Both bounds from the moments of r₁₂: masses 3 and 1 with the repulsion e^(−r/10)/(2r)

In the 3D continuum, two particles around a fixed centre have, in scaled units,
H = p₁²/6 + p₂²/2 − 1/r₁ − 1/r₂ + V, with V = e^(−r₁₂/10)/(2r₁₂).
Bound the lowest energy E.

Final and intermediate bounds are rounded outwards (lower ones down, upper ones up), with their terms rounded in the safe direction and Δ down. Gaps come from the printed bounds.

1. The bare state. Without V the ground state is φ = exp(−3r₁ − r₂), at −2, and the next level is 3/8 higher. That alone gives E ≥ −2. Convolving the two clouds gives u = r₁₂ the density −(81u/64 − 81u²/16)e^(−2u) + (81u/64 + 27u²/16)e^(−6u), so
⟨u⟩ = 205/128, ⟨u²⟩ = 10/3, ⟨u³⟩ = 9851/1152, ⟨u⁴⟩ = 235/9;
⟨ue^(u/10)⟩ ≈ 1.982423, ⟨u²e^(u/10)⟩ ≈ 4.336148, ⟨u³e^(u/10)⟩ ≈ 11.69525, ⟨u⁴e^(u/10)⟩ ≈ 37.55791, ⟨u⁵e^(u/10)⟩ ≈ 140.0485;
⟨e^(−u/10)/u⟩ ≈ 0.7981108, ⟨e^(−u/10)⟩ ≈ 0.8551868, ⟨ue^(−u/10)⟩ ≈ 1.306990, ⟨u²e^(−u/10)⟩ ≈ 2.594768, ⟨u³e^(−u/10)⟩ ≈ 6.347006.

2. Lower bounds. For any f(u), write ⟨f⟩φ as fφ plus a part orthogonal to φ. A state's overlap with the first is limited by its ⟨V⟩, and with the second by its excitation energy, through Cauchy–Schwarz. So E ≥ −2 + Δ whenever 0 < Δ < 3/8 and ⟨f⟩²/Δ ≥ ⟨f²/V⟩ + Var f/(3/8 − Δ).
f = 1 is Bazley's choice: ⟨1/V⟩ ≤ 3.9649 allows Δ = 0.2522, so E ≥ −1.7478.
f = 1 − 0.13u: f² = 1 − 0.26u + 0.0169u², ⟨f⟩ ≥ 0.79179, ⟨f²/V⟩ ≤ 2.1054 and Var f ≤ 0.01299. As 0.79179²/0.2796 ≥ 2.1054 + 0.01299/(3/8 − 0.2796), E ≥ −1.7204.
f = 1 − 0.2u + 0.016u²: f² = 1 − 0.4u + 0.072u² − 0.0064u³ + 0.000256u⁴, ⟨f⟩ ≥ 0.73302, ⟨f²/V⟩ ≤ 1.7711 and Var f ≤ 0.01402. As 0.73302²/0.2800 ≥ 1.7711 + 0.01402/(3/8 − 0.2800), E ≥ −1.72.

3. Upper bounds. The trial state g(u)φ lies ⟨(2/3)g′² + Vg²⟩/⟨g²⟩ above −2.
g = 1: E ≤ −2 + 0.39906 ≤ −1.6009.
g = 1 + 0.6u: g² = 1 + 1.2u + 0.36u² and g′² = 0.36, so E ≤ −2 + (0.24 + 1.1475)/4.1218 = −1853/1114 ≤ −1.6633.
g = 1 + 0.2u + 0.1u²: g² = 1 + 0.4u + 0.24u² + 0.04u³ + 0.01u⁴ and g′² = 0.04 + 0.08u + 0.04u², so E ≤ −2 + (0.2010 + 0.81057)/3.0437 ≤ −1.6676.

Result: −1.72 ≤ E ≤ −1.6676. Relative to the trial energy's rise above step 1, 0.3324, the gaps are 24.1% (constant f), 15.9% (linear f) and 15.8% (quadratic f).

Second case. Two particles around a fixed centre have, in scaled units,
H = p₁²/6 + p₂²/2 − 1/r₁ − 1/r₂ + V, with V = e^(−r₁₂/10)/(3r₁₂).

1. The bare state. Without V the ground state is φ = exp(−3r₁ − r₂), at −2, and the next level is 3/8 higher. That alone gives E ≥ −2. Convolving the two clouds gives u = r₁₂ the density −(81u/64 − 81u²/16)e^(−2u) + (81u/64 + 27u²/16)e^(−6u), so
⟨u⟩ = 205/128, ⟨u²⟩ = 10/3, ⟨u³⟩ = 9851/1152, ⟨u⁴⟩ = 235/9;
⟨ue^(u/10)⟩ ≈ 1.98242, ⟨u²e^(u/10)⟩ ≈ 4.33615, ⟨u³e^(u/10)⟩ ≈ 11.6952, ⟨u⁴e^(u/10)⟩ ≈ 37.5579, ⟨u⁵e^(u/10)⟩ ≈ 140.049;
⟨e^(−u/10)/u⟩ ≈ 0.798111, ⟨e^(−u/10)⟩ ≈ 0.855187, ⟨ue^(−u/10)⟩ ≈ 1.30699, ⟨u²e^(−u/10)⟩ ≈ 2.59477, ⟨u³e^(−u/10)⟩ ≈ 6.34701.

2. Lower bounds. Now E ≥ −2 + Δ whenever 0 < Δ < 3/8 and ⟨f⟩²/Δ ≥ ⟨f²/V⟩ + Var f/(3/8 − Δ).
f = 1 is Bazley's choice: ⟨1/V⟩ ≤ 5.9473 allows Δ = 0.1681, so E ≥ −1.8319.
f = 1 − 0.19u: f² = 1 − 0.38u + 0.0361u², ⟨f⟩ ≥ 0.69570, ⟨f²/V⟩ ≤ 2.2707 and Var f ≤ 0.02774. As 0.69570²/0.1992 ≥ 2.2707 + 0.02774/(3/8 − 0.1992), E ≥ −1.8008.
f = 1 − 0.3u + 0.03u²: f² = 1 − 0.6u + 0.15u² − 0.018u³ + 0.0009u⁴, ⟨f⟩ ≥ 0.61953, ⟨f²/V⟩ ≤ 1.7551 and Var f ≤ 0.02483. As 0.61953²/0.2021 ≥ 1.7551 + 0.02483/(3/8 − 0.2021), E ≥ −1.7979.

3. Upper bounds. The trial state g(u)φ lies ⟨(2/3)g′² + Vg²⟩/⟨g²⟩ above −2.
g = 1: E ≤ −2 + 0.26604 ≤ −1.7339.
g = 1 + 0.3u: g² = 1 + 0.6u + 0.09u² and g′² = 0.09, so E ≤ −2 + (0.06 + 0.47629)/2.2609 ≤ −1.7627.
g = 1 + 0.2u + 0.03u²: g² = 1 + 0.4u + 0.1u² + 0.012u³ + 0.0009u⁴ and g′² = 0.04 + 0.024u + 0.0036u², so E ≤ −2 + (0.06030 + 0.43592)/2.1000 ≤ −1.7637.

Result: −1.7979 ≤ E ≤ −1.7637. Relative to the trial energy's rise above step 1, 0.2363, the gaps are 28.9% (constant f), 15.7% (linear f) and 14.5% (quadratic f).

Third case. Two particles around a fixed centre have, in scaled units,
H = p₁²/6 + p₂²/2 − 1/r₁ − 1/r₂ + V, with V = e^(−r₁₂/10)/(4r₁₂).

1. The bare state. Without V the ground state is φ = exp(−3r₁ − r₂), at −2, and the next level is 3/8 higher. That alone gives E ≥ −2. Convolving the two clouds gives u = r₁₂ the density −(81u/64 − 81u²/16)e^(−2u) + (81u/64 + 27u²/16)e^(−6u), so
⟨u⟩ = 205/128, ⟨u²⟩ = 10/3, ⟨u³⟩ = 9851/1152, ⟨u⁴⟩ = 235/9;
⟨ue^(u/10)⟩ ≈ 1.982423, ⟨u²e^(u/10)⟩ ≈ 4.336148, ⟨u³e^(u/10)⟩ ≈ 11.69525, ⟨u⁴e^(u/10)⟩ ≈ 37.55791, ⟨u⁵e^(u/10)⟩ ≈ 140.0485;
⟨e^(−u/10)/u⟩ ≈ 0.7981108, ⟨e^(−u/10)⟩ ≈ 0.8551868, ⟨ue^(−u/10)⟩ ≈ 1.306990, ⟨u²e^(−u/10)⟩ ≈ 2.594768, ⟨u³e^(−u/10)⟩ ≈ 6.347006.

2. Lower bounds. Now E ≥ −2 + Δ whenever 0 < Δ < 3/8 and ⟨f⟩²/Δ ≥ ⟨f²/V⟩ + Var f/(3/8 − Δ).
f = 1 is Bazley's choice: ⟨1/V⟩ ≤ 7.9297 allows Δ = 0.1261, so E ≥ −1.8739.
f = 1 − 0.2u: f² = 1 − 0.4u + 0.04u², ⟨f⟩ ≥ 0.67968, ⟨f²/V⟩ ≤ 2.8631 and Var f ≤ 0.03074. As 0.67968²/0.1538 ≥ 2.8631 + 0.03074/(3/8 − 0.1538), E ≥ −1.8462.
f = 1 − 0.36u + 0.04u²: f² = 1 − 0.72u + 0.2096u² − 0.0288u³ + 0.0016u⁴, ⟨f⟩ ≥ 0.55677, ⟨f²/V⟩ ≤ 1.8166 and Var f ≤ 0.03106. As 0.55677²/0.1581 ≥ 1.8166 + 0.03106/(3/8 − 0.1581), E ≥ −1.8419.

3. Upper bounds. The trial state g(u)φ lies ⟨(2/3)g′² + Vg²⟩/⟨g²⟩ above −2.
g = 1: E ≤ −2 + 0.19953 ≤ −1.8004.
g = 1 + 0.2u: g² = 1 + 0.4u + 0.04u² and g′² = 0.04, so E ≤ −2 + (0.02667 + 0.29812)/1.7739 ≤ −1.8169.
g = 1 + 0.15u + 0.02u²: g² = 1 + 0.3u + 0.0625u² + 0.006u³ + 0.0004u⁴ and g′² = 0.0225 + 0.012u + 0.0016u², so E ≤ −2 + (0.03137 + 0.28862)/1.7505 ≤ −1.8172.

Result: −1.8419 ≤ E ≤ −1.8172. Relative to the trial energy's rise above step 1, 0.1828, the gaps are 31.0% (constant f), 15.9% (linear f) and 13.5% (quadratic f).